Sobolev's inequality for an ellipsoidal well

A particle in three dimensions has H = −∇² − λv (ħ²/2m = 1), with v = 1/(s + 1)⁶ and s² = 2x² + 4y² − yz + 2z². Enclose the coupling λ* above which it binds.

Bounds are rounded outwards (lower ones down, upper ones up). Their gap and ratio come from the rounded numbers as printed.

Sobolev's inequality ∫|∇ψ|² ≥ 3(π/2)^(4/3)‖ψ‖₆² and Hölder's exclude binding while λ(∫v^(3/2))^(2/3) ≤ 3(π/2)^(4/3). The form s² has the matrix [[2, 0, 0], [0, 4, −1/2], [0, −1/2, 2]], with determinant 31/2 and trace 8. As ∫s²v^(3/2) ds = 1/168, ∫v^(3/2) = 4π·(1/168)/√(31/2) = √62·π/1302, and λ* ≥ 3(13671π²/8)^(1/3) > 76.93.

For a trial function f(s), cut off far out, |∇s|² averages to a third of the trace. Here f = 1/(s + 1) has ∫s²f′² ds = 1/3 and ∫s²vf² ds = 1/105, so λ* ≤ (8/3)·(1/3)/(1/105) = 280/3 < 93.34.

So 76.93 ≤ λ* ≤ 93.34, a gap of 18% of the upper bound. The bounds' ratio is 1.21, of which a factor 1.07 is the arithmetic over the geometric mean of the matrix's eigenvalues.